Blume–Emery–Griffiths model on the hyperoctagon lattice, with J₁, J₂, K₁ and D

The infinite hyperoctagon lattice has sites (1,0,−1), (0,0,0), (−1,1,0), (0,−1,1), repeated with periods (2,2,2), (2,−2,2) and (−2,2,2), with metric R² = x² + y² + z². Each site has a spin S = 0 or ±1, and H = Σ J SᵢSⱼ + Σ K Sᵢ²Sⱼ² + Σ D Sᵢ², counting each pair once, with couplings labelled by symmetry class.

class | R² | example | pairs per site
1 | 2 | (0,0,0) to (−1,1,0) | 3/2
2 | 6 | (2,1,−1) to (0,0,0) | 3

Bound the ground-state energy per site, E₀, for (J₁, J₂, K₁, D) = (−6, 3, −2, 2), (5, 3, 5, 3) and (5, 1, −1, 1).

With spatial averages Q = ⟨S²⟩, C = ⟨SᵢSⱼ⟩ and X = ⟨Sᵢ²Sⱼ²⟩, the energy per site is E = (3/2)J₁C₁ + 3J₂C₂ + (3/2)K₁X₁ + DQ. An inequality that holds in every state of a small cluster can be averaged over all the cluster's symmetry images. That makes it a linear constraint on these moments in any configuration, periodic or not. Below, a, b, c, … are the values on a cluster's sites, in order, and brackets give the classes of their pairs. Each step adds a constraint that the last optimum violates, and minimizes E again. The steps were picked from a wider search, with the final certificate known.

For (−6, 3, −2, 2), E = 2Q − 9C₁ + 9C₂ − 3X₁. Term by term, E ≥ −21 at the moments (Q, C₁, C₂, X₁) = (0, 1, −1, 1).
On the pair a (0,0,0), b (−1,1,0) [in class 1], the integer N = a−b has ⟨N⟩ = 0 and ⟨N²⟩ = 2Q − 2C₁, so N(N−1) ≥ 0 gives L₁ = Q − C₁ ≥ 0. It was −1 at the last optimum; now linear programming gives E ≥ −19 at (1, 1, −1, 1).
On the triangle a (1,0,−1), b (0,0,0), c (−1,1,0) [ab, bc in class 1; ac in 2], (2b−a−c)(2b−a−c−1) ≥ 0 gives L₂ = 3Q − 4C₁ + C₂ ≥ 0. It was −2; now E ≥ −29/2 at (1, 1/2, −1, 1).
On (1,0,−1), (−1,1,0), (0,−1,1) [all pairs in class 2], ab + ac + bc ≥ −1 in all 3³ states, so L₃ = 1 + 3C₂ ≥ 0. It was −2; now E ≥ −10 at (1, 2/3, −1/3, 1).
On the sites of L₂, a² + 2b² + c² − 2ab + 2ac − 2bc − a²b² − b²c² ≥ 0 in all 3³ states, so L₄ = 2Q − 2C₁ + C₂ − X₁ ≥ 0. It was −2/3; now E ≥ −8 at (1, 2/3, −1/3, 1/3).
On the sites of L₁, −a² − b² + a²b² ≥ −1 in all 3² states, so L₅ = 1 − 2Q + X₁ ≥ 0. It was −2/3; now E ≥ −7 at (1, 1/3, −1/3, 1).
The certificate is E + 7 = (3/2)L₃ + (9/2)L₄ + (3/2)L₅ + 4(1 − Q), in which no term is negative. From above, a search of periodic cells suggests S = −1 where x ≡ 0, 1 mod 4; otherwise S = +1 (8-site cell). Per cell SᵢSⱼ sums to 4 over 12 and −8 over 24 pairs, which matches the optimum, so E₀ = −7.
Relative to the ordering energy (a uniformly random configuration’s energy minus this one’s), 7, the gap went 200%, 171%, 107%, 43%, 14%, 0, and dropping one constraint reopens it to 43% (L₃), 43% (L₄) or 14% (L₅). For general couplings the multipliers are (J₁ + 4J₂)/4 on L₃, −3J₁/4 on L₄, (6K₁ − 3J₁)/4 on L₅ and −3K₁ − D on (1 − Q). Varying D alone, the proof holds for D ≤ 6.

For (5, 3, 5, 3), E = 3Q + (15/2)C₁ + 9C₂ + (15/2)X₁. With L₁ to L₅, E ≥ −21/2 at (0, −1, −1/3, 0).
On the sites of L₁, ab + a²b² ≥ 0 in all 3² states, so L₆ = C₁ + X₁ ≥ 0. It was −1; now E ≥ −3 at (0, −1, −1/3, 1).
On (2,1,−1), (0,0,0) [in class 2], a² + b² + 2ab ≥ 0 in all 3² states, so L₇ = Q + C₂ ≥ 0. It was −1/3; now E ≥ −2 at (1/3, −1, −1/3, 1).
On the sites of L₃, a² + b² + c² + 2ab + 2ac + 2bc ≥ 0 in all 3³ states, so L₈ = Q + 2C₂ ≥ 0. It was −1/3; now E ≥ −1 at (2/3, −1, −1/3, 1).
On the sites of L₂, a² + 2b² + c² + 2ab + 2ac + 2bc − a²b² − b²c² ≥ 0 in all 3³ states, so L₉ = 2Q + 2C₁ + C₂ − X₁ ≥ 0. It was −2, but (2/3, −1/3, −1/3, 1/3) still reaches −1.
On the centred triangle a (1,0,−1), b (0,0,0), c (−1,1,0), d (0,−1,1) [ab, bc, bd in 1; ac, ad, cd in 2], a² + c² + d² + ab + 2ac + 2ad + bc + bd + 2cd ≥ 0 in all 3⁴ states, so L₁₀ = Q + C₁ + 2C₂ ≥ 0. It was −1/3; now E ≥ −3/4 at (1/2, 0, −1/4, 0).
On the centred triangle a (1,0,−1), b (0,0,0), c (−1,1,0), d (0,−1,1), add these lines, whose means follow the arrows:
  −2b² → −2Q
  −(ab + bc + bd) → −3C₁
  2(ac + ad + cd) → 6C₂
  a²b² + b²c² + b²d² → 3X₁
Over 3⁴ states the least sum is −2, so L₁₁ = 2 − 2Q − 3C₁ + 6C₂ + 3X₁ ≥ 0. It was −1/2; now E ≥ −3/5 at (2/5, 0, −1/5, 0).
The certificate is E + 3/5 = (24/5)L₆ + (18/5)L₁₀ + (3/10)L₁₁ + (9/5)X₁. Take S = −1 where 3x + 2z ≡ 0, 3 mod 12; S = +1 for 4, 7; otherwise S = 0 (24-site cell). Per cell SᵢSⱼ sums to 0 over 36 and −12 over 72 pairs, and the moments are (1/3, 0, −1/6, 0), so −3/5 ≤ E₀ ≤ −1/2. The gap, (3/10)·(1/3) = 1/10, comes from L₁₁ = 1/3. The search did not close it.
Relative to the ordering energy, 16/3 + 1/2 = 35/6, the gap went 171%, 43%, 26%, 8.6%, 8.6%, 4.3%, 1.7%, and dropping one constraint widens it to 30% (L₆), 8.6% (L₁₀) or 4.3% (L₁₁). The simpler choice of S = −1 at (0,0,0), (1,3,2), (3,2,5); S = +1 at (2,1,−1), (3,2,1), (0,0,4); otherwise S = 0, with periods (4,0,0), (0,4,0), (0,0,8) (16-site cell) has moments (3/8, 0, −1/6, 0), so the certificate's nonzero terms are L₁₀ = 1/24 and L₁₁ = 1/4, and it lies (18/5)·(1/24) + (3/10)·(1/4) = 9/40 above the lower bound.

For (5, 1, −1, 1), E = Q + (15/2)C₁ + 3C₂ − (3/2)X₁. With L₁ to L₁₁, E ≥ −5 at (1, −1, 1, 1).
The certificate is E + 5 = (3/2)L₆ + 3L₉ + 5(1 − Q). Take S = −1 where 2x + y ≡ 0, 1 mod 4; otherwise S = +1 (8-site cell). Per cell SᵢSⱼ sums to −12 over 12 and 24 over 24 pairs, which matches the optimum, so E₀ = −5.
Relative to the ordering energy, 5, dropping one constraint reopens the gap to 60% (L₉). Dropping just L₆ costs nothing. For general couplings the multipliers are (6J₂ + 3K₁)/2 on L₆, 3J₂ on L₉, 6J₂ − D on (1 − Q) and (3J₁ − 18J₂ − 3K₁)/2 on (1 + C₁). Varying J₂ alone, the proof holds for 1/2 ≤ J₂ ≤ 1.

The searches whose results were kept took 0.4 s.